Temple's bound with a proved gap for a C₈H₆ hydrocarbon with one triangle and one pentagon in the Hubbard model

The molecule is C₈H₆, with the SMILES C=CC1=C2C=CC=C21. Its eight carbons, numbered in that order, have one π orbital each, and the nine bonds are 1–2–…–8, 3–8 and 4–8. The Hamiltonian is H = −t Σ hᵢⱼ + U Σ nᵢ↑nᵢ↓, where hᵢⱼ = Σσ (c†ᵢσ cⱼσ + h.c.) hops along a bond. Here t = 1 and U = 0.5, so energies are in units of t.

With eight π electrons and total spin 1, this finite lattice model has 2,352 multiplets, with energies E₀ ≤ E₁ ≤ …. We bound E₀ from both sides, using only products of the Hamiltonian with vectors.

Bounds are rounded outwards: lower ones (including Temple's ρ) down, and upper ones (the mean energies) up. Differences and percentages come from the printed numbers.

Temple's inequality says that a state with mean energy m and variance σ² gives E₀ ≥ m − σ²/(ρ − m), provided that m < ρ ≤ E₁. It follows from ⟨(H − E₀)(H − ρ)⟩ ≥ 0. A Ritz value for E₁ is an upper bound, so it can't serve as ρ. But the repulsion is positive, so no level Eⱼ falls as U grows, and at U = 0 all are known. The Hückel levels are −2.5374, −1.4142, −0.8493, −0.6180, 0.4891, 1.4142, 1.6180 and 1.8976. Listing their occupations from the lowest up, the free triplets begin:

level | occupations | energy
E₀ | 22211 | −9.7307
E₁ | 22121 | −9.4994
E₂ | 21221 | −8.9345
E₃ | 222101 | −8.8056
E₄ | 2221001 | −8.6018
E₅ | 221201 | −8.5743

The free E₁ gives ρ = −9.500, but at U = 0.5 the best trial state has m = −8.814512, which is above it. So start from E₄ ≥ −8.602 and raise U in steps, with the start and the steps planned from the numerical low spectrum up to the final U. Eⱼ ≥ x means that at most j levels lie below x, so finding i of them in a window under x leaves at most j − i below the window, there and at all larger U. Residuals verify each value to 10⁻⁴ (0.01 s in all, without the planning).

U | known | eigenvalues found below that | conclusion
0.1 | E₄ ≥ −8.602 | −8.6176 | E₃ ≥ −8.618
0.15 | E₃ ≥ −8.618 | −8.6612 | E₂ ≥ −8.662
0.45 | E₂ ≥ −8.662 | −8.7072 | E₁ ≥ −8.708

So ρ = −8.708 is valid at U = 0.5, whereas such a chain from E₂ or E₃ is estimated to end near −8.97 or −8.88. The trial states are Lanczos vectors grown from the free ground triplet, which has Σ⟨nᵢ↑nᵢ↓⟩ = 0.3594 + 2×0.3148 + 0.2338 + 2×0.1847 + 2×0.1499 = 1.8920, and so m ≈ −9.7307 + 0.5×1.8920. The tridiagonal matrix begins with −8.78, −3.34, −3.24, −2.12, 0.41 on its diagonal and 0.37, 1.87, 2.59, 3.70 beside it. Lehmann's bound is Temple's for the vector of the same Krylov space that makes it highest. Widths are shares of the 0.0297 that m gains in all.

Lanczos steps | m ≥ E₀ | σ² | ρ − m | Temple | width | Lehmann | width
0 | −8.78478 | 0.1377 | 0.07678 | −10.58 | 6045% | −10.58 | 6045%
1 | −8.8099 | 0.0160 | 0.1019 | −8.97 | 539% | −8.96 | 505%
2 | −8.813 | 0.00437 | 0.105 | −8.855 | 141% | −8.845 | 108%
3 | −8.814 | 0.00210 | 0.106 | −8.834 | 67% | −8.827 | 44%
4 | −8.8143 | 0.000715 | 0.1063 | −8.8211 | 23% | −8.8186 | 14%
6 | −8.81449 | 0.000128 | 0.10649 | −8.8157 | 4.1% | −8.81520 | 2.4%
8 | −8.814512 | 0.000012 | 0.106512 | −8.81463 | 0.40% | −8.814594 | 0.28%

Taking E₀ ≈ −8.814512, after one step the upper bound is off by 0.0046 and Temple's by 0.16. The inequality allows the admixed states to sit at ρ, 0.107 above E₀, while their typical excitation energy σ²/(m − E₀) is 0.0160/0.0046 ≈ 3.5. The numerical E₁ ≈ −8.622 in place of ρ would narrow Temple's last bracket by a factor of 1.81. Temple's last bound is −8.81463, and Lehmann's best gives −8.814594 ≤ E₀ ≤ −8.814512. This triplet is nondegenerate, with the next at least 0.106512 higher.